A spin glass with local fields on the ruby lattice, repeating every 24 sites

The infinite ruby lattice has sites (−1,−1), (2,−1), (1,1), (3,1), (−1,2), (1,3), repeated with periods (5,0) and (0,5), with metric R² = x² + xy + y². Spins σ = ±1 have H = −Σ J σσ′ − Σ η σ, with bonds on the pairs at R² = 3 and those at 4. The couplings have periods (10,0) and (0,10). A cell's sites are a (−1,−1), b (2,−1), c (4,−1), d (7,−1), e (1,1), f (3,1), g (6,1), h (8,1), i (−1,2), j (4,2), k (1,3), l (6,3), m (−1,4), n (2,4), o (4,4), p (7,4), q (1,6), r (3,6), s (6,6), t (8,6), u (−1,7), v (4,7), w (1,8), x (6,8). Two letters name a bond, which may cross into the next cell. Unless listed, J = 1 and η = 0.

Sample 1: J = −1 on au, bv, gh, ip, kn, qr, rv, rw; η = −1 on j, v, w; η = 1 on f, g; η = −2 on a, b, c, o, r; η = 2 on d, h.
Sample 2: J = −1 on ah, aw, cf, dg, dx, ei, ek, gh, gj, im, mt; η = −1 on a, g, o; η = 1 on b, i, l, q, t, v; η = −2 on f, h, k.
Sample 3: J = −1 on bc, cv, cx, fj, gh, qr; η = 1 on r, s, t; η = −2 on a, b, c, k, q, v, x; η = 2 on d, f, p, u.
Sample 4: J = −1 on ah, bv, cx, ek, no, nq, qu, st; η = −1 on a, b, e, j, l, q, s, v; η = 1 on i, m; η = −2 on p, t; η = 2 on f, x.

Bound each sample's ground-state energy per cell, E₀, over all configurations of the infinite lattice.

Per cell, E = −S + 2W, where S is the sum of the strengths |J| and |η|, and W is that sum over the broken (positive) terms. A loop with a negative product of J, or a path [a…b] with a negative product of J and its two end fields, must break one of these terms. If such loops and paths are weighted so that those through each term add to at most its strength, their total weight is at most W. Those tried here repeat no letter, paths have at most 6 terms, and loops must close in the infinite lattice.

Sample 1 has S = 67. Its shortest candidates have 3 terms ([ad], [ah], [bv], [cf], [fj], [gh], [gj], [rv], [rw], adu, bcv, ghl, imp), and the best weights give W ≥ 9. Breaking ad, ah, bv, gh, gj, im, rv, rw, f in every cell (a single letter is a field) would pay for these, but gives auqw no break. Allowing up to 4, 5 terms (41, 99 candidates) gives 13, 14.
The certificate puts weight 1 on bcv, ghl, imp, [ah], [ad], [cf], [gj], [rv], [rw], auqw, fjnk, norq, [cxd], [beih]. So E₀ ≥ −67 + 2·14 = −39.
Setting σ = −1 on the whole cell breaks au, bv, gh, ip, kn, qr, rv, rw, d, f, g, h, so W = 14 and E₀ = −39. The shortest loops and paths proved 64% of W. A ground state can break terms with spare strength only at zero density, and here these are bw, dg, du, ef, ek, jo, km, lo, lp, mt, ps, st, sv, sx, tu, tx, b, o.

Sample 2 has S = 63. Its shortest candidates have 3 terms ([ah], [gh], [gl], [hi], [hl], [lo], efk, ghl, imp), and the best weights give W ≥ 6. Breaking ah, ef, gh, hi, im, l in every cell would pay for these, but gives auqw no break. Allowing up to 4, 5 terms (29, 82 candidates) gives 23/2, 12.
The certificate puts weight 1 on [hi], auqw, bcfe, dutx, eimk, mpst, [knq], [orv]; 1/2 on ghl, [ah], [hl], adgh, gjol, [adg], [fjg], [fjol]. So E₀ ≥ −63 + 2·12 = −39.
Setting σ = +1 only on b, c, e, g, q, r, s, t, v, w, x breaks ah, ef, gl, im, nq, or, ps, qu, tu, g, i, l, so W = 12 and E₀ = −39. The shortest loops and paths proved 50% of W. Strength is spare on bv, bw, cv, cx, fk, ip, jn, lp, no, qr, rw, sv, sx, b, f, k, t.

Sample 3 has S = 73. Its shortest candidates have 3 terms ([ad], [au], [bc], [cf], [cv], [cx], [dx], [fk], [qu], [rv], [sv], [sx], [tx], ghl, qrw), and the best weights give W ≥ 12. Breaking ad, au, fk, gh, qr, qu, rv, sv, c, x in every cell would pay for these, but gives bcfe no break. Allowing up to 4, 5 terms (44, 124 candidates) gives 14, 15.
The certificate puts weight 1 on ghl, qrw, [ad], [au], [bc], [cf], [dx], [fk], [qu], [rv], [sv], [tx], [kmp], efjnk, [beip]. So E₀ ≥ −73 + 2·15 = −43.
Setting σ = +1 only on c, f breaks ef, fk, gh, qr, c, d, p, r, s, t, u, so W = 15 and E₀ = −43. The shortest loops and paths proved 80% of W. Strength is spare on ah, aw, bv, bw, cv, cx, dg, du, gj, hi, im, jo, lo, lp, mt, no, nq, or, ps, st, sx, tu, q.

Sample 4 has S = 66. Its shortest candidates have 3 terms ([bv], [ef], [ei], [fj], [ip], [mp], [mt], [st], [sx], [tx], bcv, efk, jno, stx), and the best weights give W ≥ 8. Breaking bv, ef, fj, jn, tx, i, m, s in every cell would pay for these, but gives adgh no break. Allowing up to 4, 5 terms (45, 122 candidates) gives 25/2, 14.
The certificate puts weight 1 on [ef], [ip], [mp], [st], [tx], auqw, bvrw, cvsx, eimk, [bcf], [jnq], fjonk; 1/2 on adgh, [ahl], [adx], [lgdx]. So E₀ ≥ −66 + 2·14 = −38.
Setting σ = +1 only on k, n, x breaks ah, bv, dx, fk, jn, km, qu, st, sx, tx, f, i, m, so W = 14 and E₀ = −38. The shortest loops and paths proved 57% of W. Strength is spare on be, du, gh, gj, gl, hi, hl, lo, lp, mt, or, ps, qr, tu, v.

All this took 2 s.